Anticommuting sets for the transverse-field Ising model on a graph of five sites and five bonds

Each site has a spin ½ with Pauli matrices X, Y, Z, and a string is a product of these. Enclose the lowest eigenvalue E₀ of
  (a) H = 2Z₁Z₂ + 2Z₁Z₃ + 4Z₂Z₃ + 2Z₃Z₄ + 2Z₄Z₅ − 2X₁ − 2X₂ − 2X₃ − 2X₄ − 5X₅
  (b) H = −Z₁Z₂ − Z₁Z₃ − Z₂Z₃ − 2Z₃Z₄ − Z₄Z₅ − X₁ − X₂ − X₃ − X₄ − X₅

Bounds are rounded outwards (lower ones down, upper ones up). Percentages come from the rounded numbers as printed.

(a) Giving each term its own lowest eigenvalue, E₀ ≥ −25. These terms anticommute:
  Z₁Z₂ with X₁, X₂
  Z₁Z₃ with X₁, X₃
  Z₂Z₃ with X₂, X₃
  Z₃Z₄ with X₃, X₄
  Z₄Z₅ with X₄, X₅
A sum Σ aP of mutually anticommuting strings squares to Σ a², so it is at least −√(Σ a²). Splitting the terms into such groups,
  −2X₁ + 2Z₁Z₂ ≥ −√(4 + 4) = −2√2
  −2X₂ + 4Z₂Z₃ ≥ −√(4 + 16) = −2√5
  −2X₃ + 2Z₁Z₃ ≥ −√(4 + 4) = −2√2
  −2X₄ + 2Z₃Z₄ ≥ −√(4 + 4) = −2√2
  −5X₅ + 2Z₄Z₅ ≥ −√(25 + 4) = −√29
and E₀ ≥ −6√2 − 2√5 − √29 ≥ −18.3426.

Putting a = ⟨P⟩ gives Σ⟨P⟩² ≤ 1 on any such set. These inequalities can be added with weights, even where the sets overlap. The weighted sets
  3 × {Z₁Z₂, X₁}
  1 × {Z₁Z₃, X₁}
  2 × {Z₁Z₃, X₃}
  4 × {Z₂Z₃, X₂}
  2 × {Z₂Z₃, X₃}
  3 × {Z₃Z₄, X₄}
  6 × {Z₄Z₅, X₅}
add up to 3⟨Z₁Z₂⟩² + 3⟨Z₁Z₃⟩² + 6⟨Z₂Z₃⟩² + 3⟨Z₃Z₄⟩² + 6⟨Z₄Z₅⟩² + 4⟨X₁⟩² + 4⟨X₂⟩² + 4⟨X₃⟩² + 3⟨X₄⟩² + 6⟨X₅⟩² ≤ 21. By Cauchy–Schwarz, with each squared coupling divided by its coefficient in that sum,
  ⟨H⟩² ≤ 21·(4/3 + 4/3 + 16/6 + 4/3 + 4/6 + 4/4 + 4/4 + 4/4 + 4/3 + 25/6) = 665/2,
so E₀ ≥ −√1330/2 ≥ −18.2346.

For an upper bound, start from the state with X₁ = X₂ = X₃ = X₄ = X₅ = 1. With c = cos θ and s = sin θ, U = exp(iθG/2) has U†PU = cP + i·sPG if P anticommutes with G. Apply U in turn for
  G = Z₂Y₃, c₁ = 21/29, s₁ = −20/29
  G = Z₃Y₄, c₂ = 15/17, s₂ = −8/17
  G = Z₄Y₅, c₃ = 24/25, s₃ = −7/25
  G = Z₁Y₂, c₄ = 24/25, s₄ = −7/25
Only products of the fixed strings have nonzero means in the starting state, so ⟨Z₁Z₂⟩ = c₁s₄ = −147/725, ⟨Z₁Z₃⟩ = 0, ⟨Z₂Z₃⟩ = s₁c₄ = −96/145, ⟨Z₃Z₄⟩ = s₂ = −8/17, ⟨Z₄Z₅⟩ = s₃ = −7/25, ⟨X₁⟩ = c₄ = 24/25, ⟨X₂⟩ = c₁c₄ = 504/725, ⟨X₃⟩ = c₁c₂ = 315/493, ⟨X₄⟩ = c₂c₃ = 72/85, ⟨X₅⟩ = c₃ = 24/25. This gives ⟨H⟩ = 2·(−147/725) + 4·(−96/145) + 2·(−8/17) + 2·(−7/25) − 2·(24/25) − 2·(504/725) − 2·(315/493) − 2·(72/85) − 5·(24/25) ≤ −15.6373.

Hence −18.2346 ≤ E₀ ≤ −15.6373, a gap of 17% of the trial energy's depth below the spectrum's mean (at 0). Numerically (uncertified) E₀ ≈ −15.7126, so the lower bound has 97% of the slack. In the numerical ground state the sets have Σ⟨P⟩² ≈ 0.95, 0.96, 0.42, 0.95, 0.85, 0.94, 1.00. Equality in the bound would need, among other things, ⟨Z₁Z₂⟩ ≈ −0.77, ⟨Z₁Z₃⟩ ≈ −0.77 and ⟨Z₃Z₄⟩ ≈ −0.77, where that state has −0.08, −0.10 and −0.54.

(b) Term by term, E₀ ≥ −11. Grouping the terms,
  −X₁ − Z₁Z₂ ≥ −√(1 + 1) = −√2
  −X₂ − Z₂Z₃ ≥ −√(1 + 1) = −√2
  −X₃ − Z₁Z₃ ≥ −√(1 + 1) = −√2
  −X₄ − 2Z₃Z₄ ≥ −√(1 + 4) = −√5
  −X₅ − Z₄Z₅ ≥ −√(1 + 1) = −√2
and E₀ ≥ −4√2 − √5 ≥ −7.8930.

The weighted sets
  3 × {Z₁Z₂, X₁}
  1 × {Z₁Z₂, X₂}
  2 × {Z₁Z₃, X₁}
  2 × {Z₁Z₃, X₃}
  4 × {Z₂Z₃, X₂}
  3 × {Z₃Z₄, X₃}
  5 × {Z₃Z₄, X₄}
  4 × {Z₄Z₅, X₅}
add up to 4⟨Z₁Z₂⟩² + 4⟨Z₁Z₃⟩² + 4⟨Z₂Z₃⟩² + 8⟨Z₃Z₄⟩² + 4⟨Z₄Z₅⟩² + 5⟨X₁⟩² + 5⟨X₂⟩² + 5⟨X₃⟩² + 5⟨X₄⟩² + 4⟨X₅⟩² ≤ 24. By Cauchy–Schwarz,
  ⟨H⟩² ≤ 24·(1/4 + 1/4 + 1/4 + 4/8 + 1/4 + 1/5 + 1/5 + 1/5 + 1/5 + 1/4) = 306/5,
so E₀ ≥ −7.8231.

For an upper bound, take these blocks side by side (unnormalized, with Z = 1 on ↑):
  4|↑⟩ + |↓⟩ on site 1, with ⟨X₁⟩ = 8/17, ⟨Z₁⟩ = 15/17
  4|↑⟩ + |↓⟩ on site 2, with ⟨X₂⟩ = 8/17, ⟨Z₂⟩ = 15/17
  7|↑⟩ + |↓⟩ on site 3, with ⟨X₃⟩ = 7/25, ⟨Z₃⟩ = 24/25
  5|↑⟩ + |↓⟩ on site 4, with ⟨X₄⟩ = 5/13, ⟨Z₄⟩ = 12/13
  2|↑⟩ + |↓⟩ on site 5, with ⟨X₅⟩ = 4/5, ⟨Z₅⟩ = 3/5
A term's mean is the product of its parts' means in the blocks. This gives ⟨H⟩ = −(15/17)·(15/17) − (15/17)·(24/25) − (15/17)·(24/25) − 2·(24/25)·(12/13) − (12/13)·(3/5) − 8/17 − 8/17 − 7/25 − 5/13 − 4/5 ≤ −7.2046.

Hence −7.8231 ≤ E₀ ≤ −7.2046, a gap of 8.6% of the trial energy's depth below the spectrum's mean (at 0). Numerically E₀ ≈ −7.3466, so the lower bound has 77% of the slack. In the ground state the sets have Σ⟨P⟩² ≈ 0.86, 0.86, 0.93, 0.75, 0.93, 0.85, 0.93, 0.97. Equality in the bound would need, among other things, ⟨X₃⟩ ≈ 0.61, ⟨Z₄Z₅⟩ ≈ 0.77 and ⟨X₄⟩ ≈ 0.61, where that state has 0.39, 0.60 and 0.47.